6 particles with the image-screened repulsion 1/r − 1/√(r² + 1) in a periodic 2D cell

6 identical classical particles lie in a periodic cell of area 6, which is a 1 : √3 rectangle. They and their images interact by v(r) = 1/r − 1/√(r² + 1). Enclose e₀, the least value of the energy per particle e.

Bounds, including the one on the difference from the infinite crystal, are rounded outwards (lower ones down, upper ones up). Gaps come from the printed bounds.

The edges are 1.861, 3.224, and the wave exp(2πik·x) with indices (n₁ n₂) has k² = q/10.392, where q = 3n₁² + n₂². Take Ewald's split v = s + w with s = ∫ exp(−τr²) (1 − exp(−τ)) dτ/√(πτ) over τ > π, and let a hat denote the Fourier transform. Then e = b + ½ Σ s(r) + ½ Σ m ŵ(k). The first sum is over a particle's partners and images, averaged over particles, and the second over k ≠ 0, with m = |Σ exp(2πik·x)|²/36. The constant is b = [ŵ(0) − w(0)]/2 = 1.640419628. Both sums are nonnegative, so e₀ ≥ 1.6404.

A Bravais lattice fits if its reciprocal basis has integer indices with determinant ±6. The best found are:
basis | q | first three r (partners) | ½ Σ s | ½ Σ m ŵ | e, at most
(1 3) (1 −3) | 12, 12 | 1.075 (6), 1.861 (6), 2.149 (6) | 0.0192642405 | 0.0181143510 | 1.677798220
(0 3) (2 1) | 9, 13 | 0.931 (2), 1.118 (2), 1.241 (2) | 0.0266 | 0.0247 | 1.6918
(0 3) (2 0) | 9, 12 | 0.931 (2), 1.075 (2), 1.422 (4) | 0.0276 | 0.0256 | 1.6937
(1 2) (2 −2) | 7, 16 | 0.821 (2), 1.241 (2), 1.352 (2) | 0.0494 | 0.0450 | 1.7349
None of 304 numerical descents beats the first.

Following Delsarte and Yudin, move a function g(x) = Σ g_k cos(2πk·x)/6 from the first sum to the second. Both stay nonnegative if g lies below s summed over images and g_k ≥ −ŵ(k), and the bound rises by [g₀ − g(0)]/2. Linear programs find g, and Taylor bounds on boxes prove the inequality. Gaps are relative to the 0.0374 between b and the upper bound. Unused waves have g_k = 0, so their ½ Σ m ŵ is dropped, which is listed for the best trial on the same scale. The relaxed (dual) optimum can give an unused wave an impossible m ≤ −0.002, and the first with k² < 5.5 is named.
q up to | waves | lower bound | gap | dropped | violated | seconds
3 | 4 | 1.6496 | 75% | 48% | m(0 2) = −0.35 | 0.1
4 | 10 | 1.6596 | 49% | 48% | – | 0.1
9 | 16 | 1.6596 | 49% | 48% | – | 0.09
21 | 40 | 1.67779341 | 0.013% | under 0.1% | – | 0.3 (second of two passes)
31 | 60 | no gain | – | under 0.1% | – | 0.06
52 | 102 | 1.677798182 | 0.00010% | under 0.1% | – | 0.08 (second of two passes)
So 1.677798182 ≤ e₀ ≤ 1.677798220. The smallest gaps also reflect the solver's tolerance, which tightens from row to row.

Some waves of the best certificate, with m averaged over those related by symmetry (uncertified; 0 means zero within the solvers' tolerance):
indices | number | q | k | ŵ | ŵ + g_k | m, relaxed | m, trial
(0 1) | 2 | 1 | 0.310 | 0.957 | 0.902 | 0 | 0
(1 0) | 2 | 3 | 0.537 | 0.272 | 0.201 | 0 | 0
(0 2) | 2 | 4 | 0.620 | 0.164 | 0.107 | 0 | 0
(1 1) | 4 | 4 | 0.620 | 0.164 | 0.103 | 0 | 0
(1 2) | 4 | 7 | 0.821 | 0.0431 | 8.8×10⁻⁵ | 0 | 0
(0 3) | 2 | 9 | 0.931 | 0.0191 | 4.3×10⁻⁵ | 0 | 0
(1 3) | 4 | 12 | 1.075 | 0.00604 | 0 | 1 | 1
(2 0) | 2 | 12 | 1.075 | 0.00604 | 0 | 1 | 1
(2 1) | 4 | 13 | 1.118 | 0.00416 | 5.4×10⁻⁵ | 0 | 0
(0 4) | 2 | 16 | 1.241 | 0.00140 | 0.00025 | 0 | 0
(2 2) | 4 | 16 | 1.241 | 0.00140 | 0.00017 | 0 | 0

The infinite triangular crystal has e = 1.677798220. The trial matches that, and nothing in this cell is more than 3.8×10⁻⁸ lower.